TM gap above band 1 of a square photonic crystal of round rods, with plane group p4mm

Light in the plane of an infinite crystal obeys −∇²E = (2πν)² εE, for the field perpendicular to the plane, where ν is 1 over the vacuum wavelength. The cell is spanned by perpendicular vectors of length 1. With centres in fractional coordinates, ε = 12 in a disc of radius 0.19 centred at (1/2, 1/2); and ε = 1 elsewhere. Bound max ν₁(k) and min ν₂(k) over the Brillouin zone.

Bounds, including that on |k|, are rounded outwards (lower ones down, upper ones up). So are the percentages that bound gap/midgap, which come from the printed bounds on ν.

Wave vectors are listed in the reciprocal basis, so exp(2πi G·r) is periodic for integers G = (h, j), and |G|² = h² + j². The discs fill f = π×0.19² ≈ 0.11341 of the cell. So ε has mean 2.248 and Fourier coefficients 11 × f F S, where F = 2J₁(x)/x at x = 2π|G| × radius, and S is the mean of exp(−2πi G·r) over the centres. These are the first few, with each entry calculated from unrounded values:

G | G² | x | F | S | coefficient
(1, 0) | 1 | 1.19 | 0.832 | −1 | −1.038
(1, 1) | 2 | 1.69 | 0.684 | 1 | 0.853
(2, 0) | 4 | 2.39 | 0.438 | 1 | 0.546
(2, 1) | 5 | 2.67 | 0.338 | −1 | −0.421
(2, 2) | 8 | 3.38 | 0.112 | 1 | 0.140
(3, 0) | 9 | 3.58 | 0.058 | −1 | −0.072
(3, 1) | 10 | 3.78 | 0.012 | 1 | 0.015

Write [g] for a function's matrix in the kept plane waves. Ritz's method, with [ε], gives upper bounds. By Cauchy–Schwarz, multiplication by a positive g is at least the operator that is [1/g]⁻¹ on those waves and 0 on the rest. Apply that to g = c − ε, with a constant c > 12. The omitted waves then decouple and see ε = c. So replacing [ε] by c − [1/g]⁻¹ gives lower bounds, so long as each omitted wave has |k + G|² ≥ cν².

For example, at k = (1/2, 0) keep the two waves with |k + G|² = 0.25, the next having 1.25. The better standing wave puts 0.1134 + 0.0944 of its square in the discs, so its Ritz value is ν² ≈ 0.25/(0.2078×12 + 0.7922×1), and ν₁ ≤ 0.276. For ν = 0.23, c ≈ 23.63, and the replacement's larger eigenvalue is c − 1/(0.2078×0.085985 + 0.7922×0.044189) ≈ 4.717, at most |k|²/ν² ≈ 4.726. So ν₁ ≥ 0.23 there.

Symmetry and time reversal leave 1/8 of the zone, a triangle with corners Γ = (0, 0), X = (1/2, 0) and M = (1/2, 1/2). There |k| ≤ 0.708, so c = (least omitted |G| − 0.708)²/0.58², rounded down, serves up to ν = 0.58. Where a coarse search puts the edges:

waves | next G² | c | ν₁ at M | ν₂ at X | time
13 | 5 | 6.94 | ≤ 0.296, no lower bound | ≤ 0.443, no lower bound | 5 ms
45 | 16 | 32.2 | [0.2838, 0.2890] | [0.4232, 0.4307] | 11 ms
137 | 45 | 107 | [0.28798, 0.28873] | [0.4287, 0.4299] | 49 ms
349 | 113 | 292 | [0.28852, 0.28869] | [0.42948, 0.42972] | 0.5 s

With 349 waves, the symmetry points and corners have:

k | vacuum ν² | ν₁ | ν₂
Γ | 0, 1 (×4) | [0.000, 0.001] | [0.546, 0.547]
X | 1/4 (×2) | [0.248, 0.250] | [0.429, 0.430]
M | 1/2 (×4) | [0.288, 0.289] | [0.516, 0.517]

The quadratic form is convex in k. So on a triangle, the top Ritz value in the centre's lowest state is greatest at a corner, and bounds ν₁ from above. Five triangles give ν₁ ≤ 0.3003:

corners | its ν there
Γ, (1/4, 0), (1/4, 1/4) | 0.0279, 0.1612, 0.2264
(1/4, 0), X, (1/4, 1/4) | 0.1677, 0.2849, 0.2160
(1/4, 1/4), X, (1/2, 1/4) | 0.2359, 0.2611, 0.2823
(1/4, 1/4), (1/2, 1/4), (3/8, 3/8) | 0.2318, 0.2831, 0.2768
(3/8, 3/8), (1/2, 1/4), M | 0.2789, 0.2758, 0.3003

For ν₂, take the lower-bound form, replace it by its tangent in k at the centre, and add a large penalty, of rank one, on its own lowest state there. The least eigenvalue is then at most ν₂², and concave in k, so it's least at a corner. Five triangles give ν₂ ≥ 0.3971:

corners | its ν there
Γ, (1/4, 0), (1/4, 1/4) | 0.5241, 0.4768, 0.4684
(1/4, 0), (3/8, 1/8), (1/4, 1/4) | 0.4736, 0.4495, 0.4793
(1/4, 0), X, (3/8, 1/8) | 0.4677, 0.4032, 0.4515
(1/4, 1/4), X, (1/2, 1/4) | 0.4618, 0.3971, 0.4536
(1/4, 1/4), (1/2, 1/4), M | 0.4491, 0.4565, 0.4935

Now bisect the worst cell repeatedly, each half keeping its parent's bound if that is better.

triangles | max ν₁ ≤ | min ν₂ ≥ | gap/midgap ≥ | time
1 + 1 | 0.3825 | 0.3696 | not proved | 0.1 s
5 + 5 | 0.3003 | 0.3971 | 27.7% | 0.8 s
20 + 20 | 0.2887 | 0.4292 | 39.1% | 3.1 s
20 + 80 | 0.2887 | 0.4294 | 39.1% | 8.6 s

So 0.2887 < ν < 0.4294 has no TM mode. Conversely ν₁ ≥ 0.28852 at M and ν₂ ≤ 0.42972 at X, which encloses both edges and limits the ratio to 39.4%. Before rounding, the cutoff's uncertainty in those two levels makes up nearly all of the enclosures' combined width. Those two Ritz states hold 93% and 41% of their electric energy where ε = 12.

TE modes fill this gap: band 1 runs from 0 at Γ to above 0.516 at M.

With 145 waves and other sizes:

radius | max ν₁ | min ν₂
0.16 | [0.316, 0.319] | [0.461, 0.463]
0.18 | [0.296, 0.298] | [0.440, 0.442]
0.2 | [0.279, 0.281] | [0.415, 0.418]
0.22 | [0.266, 0.267] | [0.390, 0.392]

Raising ε anywhere lowers every frequency, so 0.319 < ν < 0.39 stays free of TM modes even if each radius errs independently by up to 0.03.